Matching powers in a factorization for a quartic potential on the line

(a) A particle on the line has H = −d²/dx² + V with V = x⁴/4 + 3|x|³ + 21x²/2 − 2|x| (ħ²/2m = 1). E₀ is its lowest energy among odd states. Choose the factorization so as to cancel as much of V as possible. Does it give E₀ exactly?
(b) As in (a), with V = x⁴ + 6|x|³ + 21x²/2 − 4|x|.
(c) As in (a), with V = 9x⁴/4 + 9|x|³ + 21x²/2 − 6|x|.

Bounds are rounded outwards (lower ones down, upper ones up). Gaps and percentages come from the rounded numbers as printed.

(a) Writing ψ = xf(|x|) makes f a radial function in 3 dimensions, with ∇²f = f″ + 2f′/x and weight x². Below, x stands for |x|.

For real W(x), integrating ‖f′ + Wf‖² by parts gives H = A†A + U, with A = d/dx + W and U = V + div W − W², where div W = W′ + 2W/x (it is enough to treat f that vanish near x = 0). As A†A ≥ 0, E₀ ≥ inf U, and a number lies under U if the difference can be written with no negative term. Take W = ax² + bx, and cancel the coefficients in U of
  x⁴: 1/4 − a² = 0, take a = 1/2
  x³: 3 − 2ab = 3 − b = 0, so b = 3

With W = x²/2 + 3x,
  div W = 2x + 9 and W² = x⁴/4 + 3x³ + 9x²
  U = 3x²/2 + 9
  U − 9 = 3x²/2 ≥ 0
so E₀ ≥ 9, though not with equality, as U isn't constant.

It pays to cancel less. For W = 7x/2,
  div W = 21/2 and W² = 49x²/4
  U = x⁴/4 + 3x³ − 7x²/4 − 2x + 21/2
  U − 373/40 = x⁴/4 + 3x³ − 7x²/4 − 2x + 47/40 = (x − 2/3)²(x²/4 + 10x/3 + 611/252) + (10/63)(x − 47/60)² ≥ 0
so E₀ ≥ 373/40 = 9.325.

Upper bound. The mean energy of any trial state is at least E₀. The state f = e^(−a²x²/2) has ⟨xⁿ⁺²⟩/⟨xⁿ⟩ = (n + 3)/(2a²) and ⟨x⟩ = 2/(√π·a), and kinetic energy 3a²/2. So ⟨H⟩ = 3a²/2 + 15/(16a⁴) + 12/(√π·a³) + 63/(4a²) − 4/(√π·a), which has a minimum near a = 1.90, and a = 19/10 gives E₀ ≤ 1083/200 + 9375/130321 + 12000/(6859√π) + 1575/361 − 40/(19√π) < 9.6492.

So 9.3250 ≤ E₀ ≤ 9.6492, a gap of 3.3% of the height above the bottom of the well (9.74). Numerically (uncertified) E₀ ≈ 9.64278. On the same scale the lower bounds 9.0000 and 9.3250 miss it by 6.6% and 3.3%, and the upper by 0.066%.

(b) Take W = ax² + bx, and cancel the coefficients in U of
  x⁴: 1 − a² = 0, take a = 1
  x³: 6 − 2ab = 6 − 2b = 0, so b = 3

With W = x² + 3x,
  div W = 4x + 9 and W² = x⁴ + 6x³ + 9x²
  U = 3x²/2 + 9
  U − 9 = 3x²/2 ≥ 0
so E₀ ≥ 9, though not with equality, as U isn't constant.

It pays to cancel less. For W = 24x²/25 + 16x/5,
  div W = 96x/25 + 48/5 and W² = 576x⁴/625 + 768x³/125 + 256x²/25
  U = 49x⁴/625 − 18x³/125 + 13x²/50 − 4x/25 + 48/5
  U − 239/25 = (49/625)x²(x − 45/49)² + (4/25)(x − 1/2)² + 83x²/2450 ≥ 0
so E₀ ≥ 239/25 = 9.56.

Upper bound. The state f = e^(−a²x²/2) has ⟨xⁿ⁺²⟩/⟨xⁿ⟩ = (n + 3)/(2a²) and ⟨x⟩ = 2/(√π·a), and kinetic energy 3a²/2. So ⟨H⟩ = 3a²/2 + 15/(4a⁴) + 24/(√π·a³) + 63/(4a²) − 8/(√π·a), which has a minimum near a = 1.99, and a = 2 gives E₀ ≤ 6 + 15/64 + 3/√π + 63/16 − 4/√π = 651/64 − 1/√π < 9.608.

So 9.560 ≤ E₀ ≤ 9.608, a gap of 0.48% of the height above the bottom of the well (9.93). Numerically (uncertified) E₀ ≈ 9.5850. On the same scale the lower bounds 9.000 and 9.560 miss it by 5.9% and 0.25%, and the upper by 0.23%.

(c) Take W = ax² + bx, and cancel the coefficients in U of
  x⁴: 9/4 − a² = 0, take a = 3/2
  x³: 9 − 2ab = 9 − 3b = 0, so b = 3

With W = 3x²/2 + 3x,
  div W = 6x + 9 and W² = 9x⁴/4 + 9x³ + 9x²
  U = 3x²/2 + 9
  U − 9 = 3x²/2 ≥ 0
so E₀ ≥ 9, though not with equality, as U isn't constant.

It pays to cancel less. For W = 29x²/20 + 16x/5,
  div W = 29x/5 + 48/5 and W² = 841x⁴/400 + 232x³/25 + 256x²/25
  U = 59x⁴/400 − 7x³/25 + 13x²/50 − x/5 + 48/5
  U − 238/25 = 59x⁴/400 − 7x³/25 + 13x²/50 − x/5 + 2/25 = (59/400)x²(x − 56/59)² + (1/8)(x − 4/5)² + x²/472 ≥ 0
so E₀ ≥ 238/25 = 9.52.

Upper bound. The state f = e^(−a²x²/2) has ⟨xⁿ⁺²⟩/⟨xⁿ⟩ = (n + 3)/(2a²) and ⟨x⟩ = 2/(√π·a), and kinetic energy 3a²/2. So ⟨H⟩ = 3a²/2 + 135/(16a⁴) + 36/(√π·a³) + 63/(4a²) − 12/(√π·a), which has a minimum near a = 2.07, and a = 21/10 gives E₀ ≤ 1323/200 + 3125/7203 + 4000/(1029√π) + 25/7 − 40/(7√π) < 9.590.

So 9.520 ≤ E₀ ≤ 9.590, a gap of 0.68% of the height above the bottom of the well (10.3). Numerically (uncertified) E₀ ≈ 9.5400. On the same scale the lower bounds 9.000 and 9.520 miss it by 5.2% and 0.19%, and the upper by 0.49%.